Where are the electrons of Th⁴⁵⁺?

Th⁴⁵⁺ (rhodium-like thorium) has 45 electrons and a fixed nucleus, with H = Σᵢ(−½∇ᵢ² − 90/rᵢ) + W (continuum, nonrelativistic, atomic units), where W sums 1/rᵢⱼ over 990 pairs. Let n count the electrons within R of the nucleus. Bound ⟨n⟩ in an exact ground state, of energy E, for R = 0.022, 0.076, 0.22 and 0.52 bohr.

Bounds are rounded outwards (lower ones down, upper ones up). The gap and percentages come from the printed numbers.

The Hartree–Fock determinant [Kr] 4d⁹ ²D gives E ≤ −23054. So for any number t, a lower bound L on H + tn gives, in the ground state, t⟨n⟩ ≥ L − E ≥ L + 23054. Smearing the 45 electrons to Gaussians of width s lowers their repulsion, and their difference from a screening charge (charges q shaped like exp(−r²/a²)) has a positive Coulomb energy. Dropping that square gives Onsager's inequality W ≥ Σᵢu(rᵢ) − D, with u(r) = maxₛ[Σq erf(r/√(a² + s²))/r − 1/(√(2π)s)] and D = ΣΣqq′/√(π(a² + a′²)). That leaves independent electrons, whose lowest levels we add up. At t = 0, (q, a) = (1.6, 0.016), (5.5, 0.044), (15.7, 0.11), (22, 0.28) gives D ≤ 5130.05 (the unrounded sum of self-energies near 63.8, 274, 894, 690 and cross terms near 212, 255, 142, 822, 482, 1296). At a few radii, with one term for each Gaussian and the smeared electron's self-energy last, adding the terms as rounded:

r | best s | u(r) | screened charge 90 − ru
0.01 | 0.012 | 83 + 134 + 160 + 89 − 33 = 433 | 85.7
0.02 | 0.014 | 65 + 126 + 158 + 88 − 28 = 409 | 81.8
0.05 | 0.023 | 31.6 + 93.0 + 147.8 + 87.4 − 17.3 = 342.5 | 72.9
0.1 | 0.037 | 16.0 + 54.2 + 122.0 + 84.4 − 10.8 = 265.8 | 63.4
0.2 | 0.066 | 8.0 + 27.5 + 76.3 + 74.2 − 6.0 = 180.0 | 54.0
0.5 | 0.17 | 3.20 + 11.00 + 31.38 + 42.64 − 2.35 = 85.87 | 47.1
1 | 0.42 | 1.60 + 5.50 + 15.68 + 21.89 − 0.95 = 43.72 | 46.3

Lower bounds on the filled levels of −½∇² − 90/r + u are 1s² −3633.64, 2s² −696.74, 2p⁶ −677.93, 3s² −231.90, 3p⁶ −222.71, 3d¹⁰ −205.28, 4s² −105.47, 4p⁶ −101.19, 4d⁹ −93.33, so E ≥ −18239.25 − 5130.05 ≥ −23370. That gap, 316 or 1.4% of the upper bound's size, gets divided by t, so t can't be small, while a large t distorts the atom.

The term tn is a barrier of radius R for t > 0, which bounds the count from below, and a well for t < 0, which bounds it from above. The screening is refitted each time. The table has the best t tried from a round series, and, if that gives information, a smaller and a larger one.

R | t | L | count
0.022 | 700 | −22042 | ≥ 1.4
0.022 | 1500 | −20663 | ≥ 1.5
0.022 | 3000 | −18538 | ≥ 1.5
0.022 | −700 | −24819 | ≤ 2.6
0.022 | −1500 | −26643 | ≤ 2.4
0.022 | −3000 | −30727 | ≤ 2.6
0.076 | 150 | −21921 | ≥ 7.5
0.076 | 300 | −20598 | ≥ 8.1
0.076 | 700 | −17901 | ≥ 7.3
0.076 | −150 | −24958 | ≤ 12.7
0.076 | −300 | −26707 | ≤ 12.2
0.076 | −700 | −32308 | ≤ 13.3
0.22 | 70 | −21465 | ≥ 22.7
0.22 | 150 | −19496 | ≥ 23.7
0.22 | 300 | −17268 | ≥ 19.2
0.22 | −30 | −24222 | ≤ 39.0
0.22 | −70 | −25433 | ≤ 34.0
0.22 | −150 | −28337 | ≤ 35.3
0.52 | 20 | −22495 | ≥ 27.9
0.52 | 50 | −21254 | ≥ 36.0
0.52 | 100 | −19638 | ≥ 34.1
0.52 | −1000 | −68290 | ≤ 45.3 (no information)

For the barrier of height 1500 and radius 0.022, (q, a) = (1.4, 0.017), (5.5, 0.048), (15.9, 0.11), (22.3, 0.29) gives D ≤ 4998.91 and, per electron, the lower bounds 1s² −2613.35, 2p⁶ −634.96, 2s² −616.10, 3s² −214.30, 3p⁶ −211.90, 3d¹⁰ −206.94, 4s² −99.59, 4p⁶ −97.38, 4d⁹ −93.60, so H + tn ≥ −15663.92 − 4998.91 ≥ −20663. Hence ⟨n⟩ ≥ (−20663 + 23054)/1500 ≥ 1.5.

For the well of depth 1500 and radius 0.022, (q, a) = (1.8, 0.015), (5.5, 0.039), (16.3, 0.11), (21.2, 0.28) gives D ≤ 5346.98 and, per electron, the lower bounds 1s² −4793.60, 2p⁶ −758.81, 2s² −750.49, 3s² −242.94, 3p⁶ −241.45, 3d¹⁰ −202.52, 4s² −108.98, 4p⁶ −107.19, 4d⁹ −92.57, so H + tn ≥ −21295.05 − 5346.98 ≥ −26643. Hence ⟨n⟩ ≤ (−26643 + 23054)/(−1500) ≤ 2.4.

Taking the best rows, and that the count lies between 0 and 45:

R | subshells with ⟨r⟩ < R | determinant's count | certified count | enclosed charge 90 − ⟨n⟩
0.022 | 1s | 2.0 | 1.5 to 2.4 | 87.6 to 88.5
0.076 | 1s 2s 2p | 10.0 | 8.1 to 12.2 | 77.8 to 81.9
0.22 | 1s 2s 2p 3s 3p 3d | 27.8 | 23.7 to 34.0 | 56.0 to 66.3
0.52 | 1s 2s 2p 3s 3p 3d 4s 4p 4d | 44.0 | 36.0 to 45.0 | 45.0 to 54.0

The intervals span 45%, 41%, 37% and 20% of the determinant's counts. On average at most 9.0 electrons lie beyond 0.52 bohr.